Carrying a lower bound's operators from one molecule to another: 7 electrons in 5 orbitals of CH₃CH₂···H···SH with H1 1.32 Å from C2 and 1.56 Å from S

The reacting complex CH₃CH₂···H···SH, with H1 1.32 Å from C2 and 1.56 Å from S, in a straight line. Its heavy atoms lie in the xy plane. We keep 7 electrons in 5 localized ROHF/def2-SVP orbitals of the doublet, and freeze the other 28. Filled in the mean field: 1 = s(S), 2 = σ(C2–H1–S), 3 = pz(S). Half filled: 4 = sp(C2) − p(S). Empty: 5 = σ*(C2–H1–S).

Let a_p and b_p remove an up and a down electron from orbital p, and E_pq = a_p†a_q + b_p†b_q. Then H = Σ h_pq E_pq + ½ Σ (pq|rs) (E_pq E_rs − δ_qr E_ps) is defined by these rounded integrals, with h_pq = h_qp and (pq|rs) = (qp|rs) = (rs|pq). Any others are set to zero. That can drop small repulsion integrals, apart from their mean field, which we add to h. With that and the rounding, this H is only a model of the active space. Energies are in millihartree.
h11 = −3022, h22 = −2736, h33 = −2593, h44 = −2340, h55 = −1869, h12 = −188, h14 = 72, h15 = −132, h24 = 294, h25 = 164, h45 = 278
(11|11) = 555, (11|22) = 310, (11|33) = 457, (11|44) = 358, (11|55) = 299, (22|22) = 540, (22|33) = 307, (22|44) = 398, (22|55) = 533, (33|33) = 469, (33|44) = 334, (33|55) = 293, (44|44) = 380, (44|55) = 399, (55|55) = 566
(12|12) = 21, (13|13) = 87, (14|14) = 59, (15|15) = 19, (23|23) = 10, (24|24) = 110, (25|25) = 120, (34|34) = 17, (35|35) = 8, (45|45) = 85
(11|12) = 11, (11|14) = 29, (11|15) = 30, (11|24) = −100, (11|25) = 4, (11|45) = −91, (22|12) = 26, (22|14) = −61, (22|15) = 14, (22|24) = 41, (22|25) = −101, (22|45) = 18, (33|12) = 18, (33|14) = 6, (33|15) = 30, (33|24) = −88, (33|25) = −4, (33|45) = −78, (44|12) = 10, (44|14) = −18, (44|15) = 8, (55|12) = 16, (55|14) = −54, (55|15) = 6, (55|24) = 64, (55|25) = −92, (55|45) = 43
(12|14) = −29, (12|15) = 17, (12|24) = −21, (12|25) = −13, (12|45) = −11, (13|23) = 9, (13|34) = −5, (13|35) = 14, (14|15) = −23, (14|24) = −13, (14|25) = 12, (14|45) = −18, (15|24) = −19, (15|25) = −5, (15|45) = −16, (23|34) = −12, (23|35) = 6, (24|25) = 8, (24|45) = 81, (25|45) = 29, (34|35) = −9

E₀ is the lowest energy of this finite-basis H for 7 electrons with total spin 1/2. ⟨H⟩ is linear in the moments γ_pq = ⟨E_pq⟩ and Γ(pq|rs) = ⟨E_pq E_rs⟩ − δ_qr γ_ps, the spin-free one- and two-electron reduced density matrices (RDMs). As H is real, we can take the state to be real, with γ_pq = γ_qp and Γ(pq|rs) = Γ(rs|pq) = Γ(qp|sr). Minimizing ⟨H⟩ over all values of the moments that meet a chosen set of necessary conditions is a semidefinite program, and gives a lower bound (the variational 2-RDM method, or bootstrap).

Our operators are the excitations E_pq, the triplet excitations M_pq = √6 b_p†a_q, the singlet pairs S_pq = b_q a_p + b_p a_q, the triplet pairs T_pq = √6 a_q a_p, the hole pairs S† and T†, and c_p = √2 a_p and c†. The square roots only clear fractions. Averaging a state over all directions of its spin leaves γ and Γ unchanged, so we always do so, for trial states too. Then γ and Γ determine the averages of our operators' products. Normal ordering gives
⟨E_pq†E_rs⟩ = δ_pr γ_qs + Γ(qp|rs)
⟨M_pq†M_rs⟩ = 3δ_pr γ_qs − Γ(qp|rs) − 2Γ(qs|rp)
⟨T_pq†T_rs⟩ = Γ(pr|qs) − Γ(ps|qr)
For holes, add 2δ_pq w_rs + 2δ_rs w_pq − δ_ps w_rq − δ_rq w_ps to each Γ(pq|rs), where w = δ − γ.

The N-representability conditions that we impose are:
- Sum rules, two for the number of electrons and one for the total spin: Σ γ_pp = 7, Σ_r Γ(pq|rr) = 6γ_pq and Σ Γ(pq|qp) = −12.
- Box bounds: 0 ≤ γ_pp ≤ 2, 0 ≤ Γ(pp|qq) ≤ 4, and any other γ is within ±1 and Γ within ±2.
- ⟨A†A⟩ ≥ 0 for each single operator A above.
- The square O†O has ⟨O†O⟩ ≥ 0 for every real combination O of the operators in a chosen basis, so that their moment matrix ⟨A†B⟩ is positive semidefinite. It has a block for each type of operator, and the constant 1 counts as type E. Complete blocks give the P (S, T), Q (S†, T†) and G (E, M) conditions.

This H is small enough to diagonalize, so we do that first. To make a trial state, we take the main kets of the exact lowest state, and optimize and round their amplitudes. This trial state, which we don't normalize, gives an upper bound. In its kets, pq creates the singlet pair a_p†b_q† + a_q†b_p†, pp creates a_p†b_p†, and a lone p creates a_p†.
ψ = 200|11 22 33 4⟩ − 19|11 24 33 5⟩ − 16|11 33 55 4⟩ − 10|11 25 33 4⟩ + 4|11 33 55 2⟩ − 4|15 33 44 2⟩ + 3|11 22 33 5⟩ + 3|14 22 33 5⟩ − 2|12 33 55 4⟩ − 2|22 33 44 5⟩ − 2|22 33 45 1⟩ − 2|22 33 55 4⟩ − |22 33 55 1⟩
Its energy is U ≈ −11447.584, and its correlation energy, counted from its first ket, is 24. The orbitals hold 2.00, 1.97, 2.00, 1.00 and 0.03 electrons. By the gap we mean U minus the lower bound, and by a gain or loss a rise or fall of the lower bound. We also solve with complete blocks beforehand, and use that bound and E₀ to judge our progress and decide when to stop.

We start from 25 operators, and add 21 by a quick search that, after each solve, takes the candidate with the highest estimated gain per operator. That gives this basis:
Complete blocks: S, S†, T
Block T†: all but T13†, T23†, T34† and T35†
The bound is then −11480.4.

At each step we look for single operators or small groups that would rule out the current minimizer, and shortlist them, mainly by cheap estimates that use ψ. We try each candidate by solving again, and keep the one that raises the bound most per operator. Those that we show or work through are picked afterwards: the winner, and a sample that favours large gains and violations. Choices are made before rounding, and ties or very near ties are broken arbitrarily. Gains, losses and computed bounds follow from the rounded gaps, so a very small gain or loss shows as zero. Moments, matrix entries, weights and other diagnostics are each rounded from unrounded values, so they can disagree in the last digits, or show as zero when small. Numbers are computed in floating point unless they are called proved. Proved bounds are rounded outwards, and the windows between them come from the printed numbers, as do percentages. By the minimizer we mean the optimal moments, taken near their analytic centre if they aren't unique.

The dual solution is a certificate: it writes ⟨H⟩ as the bound plus nonnegative terms, such as weighted squares. A term's slack is its value in ψ, so the slacks add up to the gap and show where the bound, or ψ, falls short. In a tight certificate, an operator's square can therefore have a large weight only if the operator nearly annihilates ψ. A certificate's split into squares isn't unique, so squares that we quote in different places can come from different splits. In tables, O combines the new operators, and perhaps some already in the basis, so that its square has a negative average at the minimizer.

Step 1. The gap is 32.8. We try 22 candidates, and show 8.
add | O | ⟨O†O⟩ | in ψ | gain
E24, E25, E54 | E24 + 0.4 E54 − 0.3 E25 | −0.11 | 0.072 | 8.9
E32, E35 | E32 − E35 | −0.45 | 0 | 11.8
M25, M33, M52 | M33 + 0.9 M25 − 0.1 M52 | −0.30 | 0.029 | 4.9
M32, M35 | M32 − M35 | −0.44 | 0 | 10.2
M34, M35 | M34 + M35 | −0.11 | 0 | 2.4
T23†, T34† | T23† + T34† | −0.21 | 0 | 5.2
T23†, T34†, T35† | T23† − T35† + 0.4 T34† | −1.1 | 0 | 19.7
T23†, T35† | T23† − T35† | −0.89 | 0 | 14.8
We keep T23† and T35†. Since T23† puts an electron into the nearly full pz(S), it nearly annihilates ψ, and its square averages to about 0 there. The new certificate has T23† in the square of T23† − 0.75 T35†, with weight 33.

Step 2. The gap is 17.97. We try 22 candidates, and show 9.
(a) The minimizer has Γ(14|55) = 0.097 (0.00 in ψ; coefficient −108 in ⟨H⟩, counting every term with this moment), γ44 = 1.031, γ55 = 0.08, Γ(14|41) = −1.025 and Γ(55|55) = 0.06. For O = E14 − 0.5 E55,
⟨O†O⟩ = [γ44 + Γ(14|41)] + 0.25[γ55 + Γ(55|55)] − Γ(14|55) = 0.006 + 0.035 − 0.097 = −0.056, against 0.010 in ψ.
Adding E14 and E55 gains 1.95.
(b) The minimizer has γ12 = −0.027 (0.005 in ψ; coefficient −376 in ⟨H⟩) and Γ(11|33) = 3.91 (4.00 in ψ). For A = T13† and B = T23†,
⟨A†A⟩ = 6 − 3γ11 − 3γ33 + Γ(11|33) − Γ(13|31) = 0
⟨A†B⟩ = −3γ12 + Γ(12|33) − Γ(13|32) = 0.14, ⟨B†B⟩ = 6 − 3γ22 − 3γ33 + Γ(22|33) − Γ(23|32) = 0.05
So O = A − 0.8B has ⟨O†O⟩ = −0.19, against 0 in ψ.
Adding T13† gains 2.47.
Gains from other candidates: E12 and E55 → 1.02; E13 and E23 → 1.07; E31, E34 and E35 → 1.48; M12 and M22 → 1.22; M15 and M45 → 1.94; T13† and T34† → 7.93; T34† → 4.86.
We keep T34†, which puts a triplet pair into pz(S) and sp(C2) − p(S). Since T34† puts an electron into the nearly full pz(S), it nearly annihilates ψ, and its square averages to about 0 there. The new certificate has T34† in the square of T34† + 0.47 T23† − 0.33 T35†, with weight 69, and its cross terms with T34† supply 196 of the coefficient 588 of γ24 in ⟨H⟩.

Steps 3 to 7, showing only what we keep:
step | gap | add | O | ⟨O†O⟩ | in ψ | gain
3 | 13.11 | T13† | T13† − T34† | −0.17 | 0 | 3.07
4 | 10.04 | E42, E45 | E45 + 0.2 E42 | −0.016 | 0.0080 | 1.97
5 | 8.07 | E15 | E15 − 0.7 E45 − 0.2 E42 | −0.021 | 0.0058 | 0.94
6 | 7.13 | E14, E25, E52 | E25 + 0.7 E14 + 0.15 E52 | −0.019 | 0.0091 | 1.48
7 | 5.65 | E41 | E45 − 0.2 E25 + 0.16 E42 − 0.04 E41 | −0.0018 | 0.0044 | 0.34

With 11 operators added, the gap is 5.31. We stop here, and accept this gap against the 2.064 that complete blocks would leave. We try removing each operator in turn, and drop 16 that add little. We keep these, with a gap of 5.38:
Complete blocks: S†, T†
Block E: E14, E15, E25, E41, E42, E45, E52
Block S: all but S11, S13, S23, S33, S34 and S35

The sum-of-squares certificate for the conditions that we chose, rounded to rational numbers and verified in exact arithmetic, proves E₀ ≥ −11452.97. These are some of its main squares:
weight | operator | slack
282 | S24† − 0.16 S15† + 0.15 S45† + 0.09 S25† + … | 0.7
161 | E45 + 0.16 E42 + 0.12 E14 − 0.09 E25 + … | 0.7
122 | E25 + 0.82 E14 + 0.12 E52 + 0.03 E41 + … | 0.3
74 | S45 + 0.5 S25 + 0.49 S55 + 0.2 S44 + … | 0.3
To see why S24† and S45† go together, note that S24†|11 24 33 5⟩ = 2 S45†|11 22 33 4⟩ and S24†|11 25 33 4⟩ = −S45†|11 22 33 4⟩. In ψ, |11 24 33 5⟩, |11 25 33 4⟩ and |11 22 33 4⟩ have amplitudes −19, −10 and 200, so they cancel in S24† + 0.14 S45†. Its square averages to 0.0040 in ψ, against 0.026 for S24† alone.
Note that E45|11 24 33 5⟩ = E42|11 22 33 4⟩ and E45|11 25 33 4⟩ = E42|11 22 33 4⟩. In ψ, |11 24 33 5⟩, |11 25 33 4⟩ and |11 22 33 4⟩ have amplitudes −19, −10 and 200, so they cancel in E45 + 0.14 E42. Its square averages to 0.0060 in ψ, against 0.029 for E45 alone.
Note that E25|11 33 55 4⟩ = E52|11 22 33 4⟩. These kets have amplitudes −16 and 200 in ψ, so they cancel in E25 + 0.08 E52. Its square averages to 0.0010 in ψ, against 0.014 for E25 alone.

With the trial state, we have proved −11452.97 ≤ E₀ ≤ −11447.58, a window of 5.39, or 22% of ψ's correlation energy. Our earlier diagonalization gave E₀ ≈ −11447.89, so the lower bound is off by 5.08 and the upper by 0.31.

The next molecule: The reacting complex CH₂=CHCH₂···Cl···N=CH₂, with Cl 2.01 Å from C2 and 2.42 Å from N, in a straight line. We keep 7 electrons in 5 localized ROHF/6-31G orbitals of the doublet, and freeze the other 48. Filled in the mean field: 1 = s(Cl), 2 = σ(Cl–C2), 3 = p(Cl). Half filled: 4 = p(N). Empty: 5 = σ*(Cl–C2). We choose molecules whose active orbitals, when localized, have the same pattern of σ and π bonds, if any. We number each one's orbitals to match the last as well as we can, by their integrals and mean-field density, and carry each operator over by those numbers. H now has these integrals:
h11 = −3525, h22 = −2863, h33 = −2898, h44 = −1706, h55 = −2158, h12 = −207, h13 = −2, h14 = −87, h15 = −23, h23 = −2, h24 = 5, h25 = −459, h34 = 3, h45 = −40
(11|11) = 600, (11|22) = 418, (11|33) = 523, (11|44) = 243, (11|55) = 371, (22|22) = 511, (22|33) = 408, (22|44) = 183, (22|55) = 471, (33|33) = 524, (33|44) = 212, (33|55) = 358, (44|44) = 626, (44|55) = 182, (55|55) = 502
(12|12) = 51, (13|13) = 110, (14|14) = 5, (15|15) = 45, (23|23) = 24, (24|24) = 8, (25|25) = 132, (35|35) = 14, (45|45) = 13
(11|12) = −19, (11|14) = 29, (11|15) = −31, (11|24) = −3, (11|25) = 131, (11|34) = −2, (11|45) = −2, (22|12) = 51, (22|14) = 18, (22|15) = 43, (22|24) = −27, (22|25) = 15, (22|45) = 25, (33|12) = 18, (33|13) = 2, (33|14) = 26, (33|15) = 5, (33|24) = −7, (33|25) = 104, (33|34) = −2, (33|45) = 4, (44|12) = −28, (44|14) = −27, (44|15) = −26, (44|24) = 43, (44|25) = 34, (44|34) = 2, (44|45) = −58, (55|12) = 28, (55|14) = 16, (55|15) = 34, (55|24) = −30, (55|25) = −51, (55|45) = 33
(12|14) = 2, (12|15) = 47, (12|24) = −6, (12|25) = 4, (12|45) = 7, (13|23) = 19, (13|34) = 10, (13|35) = 11, (14|24) = −4, (14|25) = 6, (14|45) = 4, (15|24) = −7, (15|25) = −11, (15|45) = 8, (23|35) = 17, (24|25) = 15, (24|45) = −9, (25|45) = −19

As before, we first diagonalize H, solve with complete blocks, and make a trial state:
ψ = 200|11 22 33 4⟩ − 27|11 33 55 4⟩ + 7|11 24 33 5⟩ − 6|11 33 55 2⟩ − 5|12 33 55 4⟩ + 4|11 33 44 5⟩ − 4|22 33 55 4⟩ + 3|11 22 33 5⟩ − 3|14 22 33 5⟩ − 2|11 22 55 4⟩ − 2|15 33 44 2⟩ + 2|22 33 55 1⟩
Its energy is U ≈ −12375.312, and its correlation energy, counted from its first ket, is 21. The orbitals hold 2.00, 1.96, 2.00, 1.00 and 0.04 electrons.

With the same 41 operators, the bound is −12378.86 and the gap is 3.55. This is what removing some of them would lose, for the last H and for this one:
operator | loss before | loss now
E14 | 0.66 | 0.18
S44 | 11.43 | 0.44
S13† | 7.31 | 68.6
S14† | 193.4 | 68.2
S15† | 83.7 | 122.4
S45† | 61.4 | 2.59

Steps 1 and 2, showing only what we keep:
step | gap | add | O | ⟨O†O⟩ | in ψ | gain
1 | 3.55 | S11 | S55 + 0.2 S15 + 0.15 S22 − 0.06 S12 + 0.04 S11 − 0.04 S24 | −0.0047 | 0.0060 | 0.41
2 | 3.14 | M15, M55 | M55 − 0.9 M15 | −0.041 | 0.010 | 0.36

Step 3. The gap is 2.784. We try 43 candidates, and show 8.
add | O | ⟨O†O⟩ | in ψ | gain
E22, E35, E44 | E35 + 0.4 E44 − 0.2 E22 | −0.0043 | 0.0036 | 0.063
E51 | E15 − 0.04 E42 + 0.03 E51 − 0.03 E52 | −0.0013 | 0.0010 | 0.117
M25 | M15 − 0.7 M55 + 0.1 M25 | −0.00051 | 0.0053 | 0.008
M35 | M35 + 0.9 M55 | −0.051 | 0.0094 | 0.002
M44 | M15 − 0.8 M55 − 0.02 M44 | −0.0012 | 0.0070 | 0.021
M51 | M15 − 0.6 M55 − 0.02 M51 | −0.0019 | 0.0049 | 0.042
S33 | S55 − 0.3 S45 + 0.14 S22 − 0.06 S12 + 0.03 S11 + 0.02 S33 | −0.0018 | 0.0055 | 0.121
S35 | S55 − 0.4 S35 + 0.14 S22 − 0.06 S12 + 0.03 S11 | −0.0090 | 0.012 | 0.002
We keep S33, which takes a singlet pair from p(Cl).

Step 4. The gap is 2.663. We try 39 candidates, and show 8.
(a) The minimizer has Γ(15|51) = −0.047 (−0.042 in ψ; coefficient 45 in ⟨H⟩). For A = E15, B = E51, C = E52 and D = E22,
⟨A†A⟩ = γ55 + Γ(15|51) = 0.00384
⟨A†B⟩ = Γ(15|15) = −0.0620, ⟨B†B⟩ = γ11 + Γ(15|51) = 1.95
⟨A†C⟩ = Γ(15|25) = 0.0601, ⟨B†C⟩ = γ12 + Γ(15|52) = 0.00, ⟨C†C⟩ = γ22 + Γ(25|52) = 1.95
⟨A†D⟩ = Γ(15|22) = 0.050, ⟨B†D⟩ = Γ(15|22) = 0.05, ⟨C†D⟩ = Γ(22|25) = −0.04, ⟨D†D⟩ = γ22 + Γ(22|22) = 3.90
So O = A + 0.03B − 0.03C − 0.01D has ⟨O†O⟩ = −0.00064, against 0.00076 in ψ.
Adding E22 and E51 gains 0.394, and separately they gain 0.034 and 0.116.
(b) The minimizer has Γ(35|55) = 0.006 (0.000 in ψ; coefficient 0 in ⟨H⟩) and Γ(33|55) = 0.100 (0.089 in ψ). For A = M35 and B = M55,
⟨A†A⟩ = 3γ55 − 2Γ(33|55) − Γ(35|53) = 0.002
⟨A†B⟩ = −3Γ(35|55) = −0.017, ⟨B†B⟩ = 3γ55 − 3Γ(55|55) = 0.010
So O = A + 0.8B has ⟨O†O⟩ = −0.019, against 0.0076 in ψ.
Adding M35 gains 0.001. The new minimizer satisfies this square mainly by moving Γ(35|55) from 0.0058 to −0.0001.
Gains from other candidates: E44 and E51 → 0.393; E51 → 0.116; M14 → 0.043; M45 → 0.036; M51 → 0.043; S35 → 0.001.
We keep E22 and E51.

Step 5. The gap is 2.269. We try 39 candidates, and show 9.
Slack in each block or other part of the certificate, leaving out any that rounds to zero: E 0.62, M 0.16, S 0.29, S† 0.74, T† 0.46.
Terms with most slack, taking at most one from each block: the square of S24† − 0.69 S15† − 0.58 S44† + 0.29 S25† + … with weight 17 has 0.6; the square of E45 + 0.24 E15 − 0.19 E25 − 0.14 E14 + … with weight 18 has 0.5; the square of T25† − 0.61 T15† − 0.47 T12† + 0.24 T14† + … with weight 65 has 0.39.
(a) The minimizer has Γ(24|45) = 0.16 (0.07 in ψ; coefficient −18 in ⟨H⟩) and Γ(25|25) = −0.282 (−0.263 in ψ; coefficient 132 in ⟨H⟩). For A = M25, B = M52, C = M44 and D = M51,
⟨A†A⟩ = 3γ55 − 2Γ(22|55) − Γ(25|52) = 0.132
⟨A†B⟩ = −3Γ(25|25) = 0.845, ⟨B†B⟩ = 3γ22 − 2Γ(22|55) − Γ(25|52) = 5.85
⟨A†C⟩ = −2Γ(24|45) − Γ(25|44) = −0.294, ⟨B†C⟩ = −2Γ(24|45) − Γ(25|44) = −0.29, ⟨C†C⟩ = 3γ44 − 3Γ(44|44) = 3.00
⟨A†D⟩ = −3Γ(15|25) = −0.17, ⟨B†D⟩ = 3γ12 − 2Γ(12|55) − Γ(15|52) = 0.00, ⟨C†D⟩ = −2Γ(14|45) − Γ(15|44) = 0.10, ⟨D†D⟩ = 3γ11 − 2Γ(11|55) − Γ(15|51) = 5.85
So O = A − 0.14B + 0.1C + 0.03D has ⟨O†O⟩ = −0.015, against 0.018 in ψ.
Adding M25, M44, M51 and M52 gains 0.917.
(b) The minimizer has γ45 = 0.035 (0.019 in ψ; coefficient −80 in ⟨H⟩) and Γ(14|51) = −0.035 (−0.019 in ψ; coefficient 0 in ⟨H⟩). For A = M55, B = M14 and C = M15,
⟨A†A⟩ = 3γ55 − 3Γ(55|55) = 0.0095
⟨A†B⟩ = −Γ(14|55) − 2Γ(15|54) = −0.0050, ⟨B†B⟩ = 3γ44 − 2Γ(11|44) − Γ(14|41) = 0.003
⟨A†C⟩ = −3Γ(15|55) = 0.0088, ⟨B†C⟩ = 3γ45 − 2Γ(11|45) − Γ(14|51) = 0.0004, ⟨C†C⟩ = 3γ55 − 2Γ(11|55) − Γ(15|51) = 0.008
So O = A + 0.9B − 0.9C has ⟨O†O⟩ = −0.0071, against 0.0094 in ψ.
Adding M14 gains 0.061.
Gains from other candidates: E32 → 0.002; E35, E44 and E55 → 0.062; M25 → 0.024; M35 → 0.000; M45 → 0.034; M52 → 0.014; S35 → 0.000.
We keep M25, M44, M51 and M52. The new certificate has M51 in the square of M15 − 0.56 M25 − 0.37 M55 − 0.03 M51 + …, with weight 68, and its cross terms with M51 supply 14 of the coefficient 45 of Γ(15|15) in ⟨H⟩.

With 10 operators added, the gap is 1.352. We stop here, and accept this gap against the 0.483 that complete blocks would leave. We try removing each operator in turn, and drop E41 and S15, which add little. The gap is then 1.374.

The sum-of-squares certificate for the conditions that we chose, rounded to rational numbers and verified in exact arithmetic, proves E₀ ≥ −12376.687. These are some of its main squares:
weight | operator | slack
90 | M15 − 0.24 M55 − 0.12 M25 + 0.04 M52 + … | 0.08
78 | S55 + 0.4 S45 − 0.21 S25 + 0.14 S22 + … | 0.30
47 | M25 + 0.32 M55 − 0.13 M52 + 0.06 M44 + … | 0.28
43 | E25 + 0.7 E14 + 0.15 E52 − 0.14 E45 + … | 0.06
Note that M15|12 33 55 4⟩ = M52|11 22 33 4⟩. These kets have amplitudes −5 and 200 in ψ, so they cancel in M15 + 0.025 M52. Its square averages to 0.0033 in ψ, against 0.0070 for M15 alone.

With the trial state, we have proved −12376.687 ≤ E₀ ≤ −12375.312, a window of 1.375, or 6.5% of ψ's correlation energy. Our earlier diagonalization gave E₀ ≈ −12375.426, so the lower bound is off by 1.261 and the upper by 0.114.

Here is a summary, with the gap that each H has if we give it the final basis, or complete blocks:
molecule | gap at first | added | dropped | kept | gap then | with the final basis | with complete blocks
1 | 32.8 | 11 | 16 | 41 | 5.38 | 4.43 | 2.064
2 | 3.55 | 10 | 2 | 49 | 1.374 | 1.374 | 0.483